Is there a bond in the 4dσ state of NH⁷⁺?

An electron in ℝ³ has H = −½Δ − 7/r_A − 1/r_B in atomic units, with A and B fixed R apart. In ξ = (r_A+r_B)/R and η = (r_B−r_A)/R, the level that becomes 4d in the united atom, 4dσ, has axial angular momentum m = 0, one node in ξ and 2 nodes in η. With its energy E(R), does W = E + 7/R have a well, or dip under its limit at infinite R?

Bounds are rounded outwards (lower ones down, upper ones up), with distances after "good to" rounded up. The percentage and the limit on t come from the printed numbers, and are rounded down.

2sσ, 3pσ and 4dσ never cross, so at large R they end at −49/8 (n = 2 on A), −49/18 (n = 3 on A) and −49/32 (n = 4 on A), 4dσ with parabolic numbers n₁ = 1, n₂ = 2. There W ≈ −49/32 + 6/R − 6/(7R²) + 72/(49R³) (uncertified), which repels at long range through the charges 1 and 6 of the fragments.

With E = −2p²/R², 2r_Ar_B(H−E) is the sum of X = −∂(ξ²−1)∂ + p²(ξ²−1) − 8Rξ on ξ > 1 and Y = −∂(1−η²)∂ + p²(1−η²) − 6Rη on |η| < 1. X's second eigenvalue α and Y's third β grow with p and cancel at the level, so 4dσ lies above a trial energy exactly when α + β > 0 there. On Laguerre and Legendre series, X and Y are diagonal plus a sum of squares. Dropping the squares beyond a cut gives exact floors under α and β, and zeroing the coefficients beyond it gives ceilings. At R = 50, cuts at N Laguerre and L Legendre terms give:
N | L | W ≥ | W ≤ | above −49/32?
3 | 18 | −2.787 | −1.160 | undecided
3 | 20 | −1.698 | −1.269 | undecided
3 | 23 | −1.529 | −1.368 | yes
3 | 26 | −1.434 | −1.404 | yes
3 | 29 | −1.414 | −1.410 | yes
3 | 32 | −1.412 | −1.411 | yes

By the virial theorem the product RE falls as R grows, with slope −⟨−½Δ⟩. So a floor under E at R keeps W ≥ −49/32 inwards as far as (RE + 7)/(−49/32). From R = 50:
E(50) ≥ −1.56, so RW ≥ 50×(−1.56) + 7 = −71, good to 46.4.
E(46.4) ≥ −1.56, so RW ≥ 46.4×(−1.56) + 7 = −65.384, good to 42.7.
E(42.7) ≥ −1.56, so RW ≥ 42.7×(−1.56) + 7 = −59.612, good to 39.
E(39) ≥ −1.56, so RW ≥ 39×(−1.56) + 7 = −53.84, good to 35.2.
E(35.2) ≥ −1.57, so RW ≥ 35.2×(−1.57) + 7 = −48.264, good to 31.6.
E(31.6) ≥ −1.57, so RW ≥ 31.6×(−1.57) + 7 = −42.612, good to 27.9.
E(27.9) ≥ −1.57, so RW ≥ 27.9×(−1.57) + 7 = −36.803, good to 24.1.
E(24.1) ≥ −1.58, so RW ≥ 24.1×(−1.58) + 7 = −31.078, good to 20.3.
E(20.3) ≥ −1.59, so RW ≥ 20.3×(−1.59) + 7 = −25.277, good to 16.6.
E(16.6) ≥ −1.6, so RW ≥ 16.6×(−1.6) + 7 = −19.56, good to 12.8.
E(12.8) ≥ −1.62, so RW ≥ 12.8×(−1.62) + 7 = −13.736, good to 9.
E(9) ≥ −1.66, so RW ≥ 9×(−1.66) + 7 = −7.94, good to 5.2.
E(5.2) ≥ −1.75, so RW ≥ 5.2×(−1.75) + 7 = −2.1, good to 1.4.
E(1.4) ≥ −2.14, so RW ≥ 1.4×(−2.14) + 7 = 4.004, which isn't negative.
These 14 steps (80 ms) prove W ≥ −49/32 for all R ≤ 50. They exclude neither a well above −49/32 nor one beyond 50. The 6/R alone would allow steps of 6/(49/32) ≈ 3.92; the first is 3.6, and the shortest but the last 3.6.

At R = 50, E ≤ −1.5515 lies at least 0.0202 under −49/32, which is at least 14.4% of the repulsion 7/50. Multiplying both charges by t and dividing R by t multiplies E by t² and the repulsion by t³, so 4dσ would dip under its limit for t < 0.144.